Charge transfer with three strictly correlated electrons on 6 sites of a simple cubic lattice

A finite lattice model has three electrons, at most one per site. The sites are A (1,0,0), B (1,1,0), C (1,2,0), D (0,1,1), E (1,1,1), F (1,2,1). The screened pair energy 120 exp(−r/5)/r is rounded to w = 98, 64, 49, 40, 34 at squared distances r² = 1, 2, 3, 4, 5. For 0 ≤ x ≤ 0.8 the mean occupations are ρ = A 0.2, B 0.2 + x, C 0.4, D 0.55, E 0.65, F 1 − x. A plan is a mixture of configurations (lists of occupied sites) with these means, and V(x) is the least mean repulsion of any plan.

The pair energies are
   B  C  D  E  F
A 98 40 49 64 34
B    98 64 98 64
C       49 64 98
D          98 64
E             98

Lower bounds. For a potential u on the sites, let c be the least of repulsion minus summed u over the 20 configurations. Averaging over a plan gives V(x) ≥ c + Σ u_i ρ_i(x), a line of slope u_B − u_F. Each u below is optimal at the stated x, and a configuration that attains c is in brackets.
1. At x = 0, u = (0, 45, 64, 64, 113, 113) has c = 147 − 177 = −30 (ADF) and Σuρ = 256.25 − 68x, so V ≥ 226.25 − 68x.
2. At x = 0.8, u = (19, 111, 19, 19, 68, 0) has c = 211 − 149 = 62 (ABD) and Σuρ = 88.25 + 111x, so V ≥ 150.25 + 111x.
3. Lines 1 and 2 cross at x ≈ 0.42, where u = (0, 92, 43, 43, 111, 43) has c = 168 − 154 = 14 (ACE) and Σuρ = 174.4 + 49x, so V ≥ 188.4 + 49x.
4. Lines 1 and 3 cross at x ≈ 0.32, where u = (0, 64, 64, 43, 111, 92) has c = 168 − 175 = −7 (ACE) and Σuρ = 226.2 − 28x, so V ≥ 219.2 − 28x.
5. Lines 2 and 3 cross at x ≈ 0.62, where u = (0, 92, 0, 0, 68, 0) has c = 260 − 160 = 100 (ABE) and Σuρ = 62.6 + 92x, so V ≥ 162.6 + 92x.
6. Lines 1 and 4 cross at x ≈ 0.18, where u = (0, 64, 64, 64, 132, 113) has c = 196 − 245 = −49 (AEF) and Σuρ = 272.4 − 49x, so V ≥ 223.4 − 49x.

Upper bounds. At both ends, and wherever the highest line changes, a plan attains it:
x = 0: 0.25 CEF + 0.2 AEF + 0.2 BDF + 0.2 DEF + 0.15 CDF costs 0.25·260 + 0.2·196 + 0.2·192 + 0.2·260 + 0.15·211 = 226.25.
Lines 1 and 6, x = 2.85/19 = 0.15: 0.35 BDF + 0.25 CEF + 0.2 AEF + 0.15 CDE + 0.05 DEF costs 0.35·192 + 0.25·260 + 0.2·196 + 0.15·211 + 0.05·260 = 216.05.
Lines 6 and 4, x = 4.2/21 = 0.2: 0.35 BDF + 0.2 AEF + 0.2 CDE + 0.2 CEF + 0.05 BEF costs 0.35·192 + 0.2·196 + 0.2·211 + 0.2·260 + 0.05·260 = 213.6.
Lines 4 and 3, x = 30.8/77 = 0.4: 0.35 BDF + 0.25 BEF + 0.2 ACE + 0.2 CDE costs 0.35·192 + 0.25·260 + 0.2·168 + 0.2·211 = 208.
Lines 3 and 5, x = 25.8/43 = 0.6: 0.35 BDF + 0.2 ACE + 0.2 BCE + 0.2 BDE + 0.05 BEF costs 0.35·192 + 0.2·168 + 0.2·260 + 0.2·260 + 0.05·260 = 217.8.
Lines 5 and 2, x = 12.35/19 = 0.65: 0.35 BDF + 0.25 BCE + 0.2 BDE + 0.15 ACE + 0.05 ABE costs 0.35·192 + 0.25·260 + 0.2·260 + 0.15·168 + 0.05·260 = 222.4.
x = 0.8: 0.4 BCE + 0.2 BDE + 0.2 BDF + 0.15 ABD + 0.05 ABE costs 0.4·260 + 0.2·260 + 0.2·192 + 0.15·211 + 0.05·260 = 239.05.
Mixing neighbouring plans attains it in between, so V is exact throughout. Its greatest sag below its end-to-end chord is 24.65, and relative to that the largest gap was 48% with 2 lines, 24% with 3, 2.7% with 4 and 2.0% with 5.

At a kink two potentials are optimal, so their difference stops a combination of counts n from fluctuating:
x | slope | in every optimal plan
0.15 | −68 → −49 | n(BE) = 1
0.2 | −49 → −28 | n(ABC) = 1
0.4 | −28 → 49 | 4n(B) − 3n(C) − 7n(F) = −3, and also n(BC) = 1
0.6 | 49 → 92 | n(AB) = 1
0.65 | 92 → 111 | n(EF) = 1
For any bias b between −28 and 49, V(x) − bx is least at x = 0.4.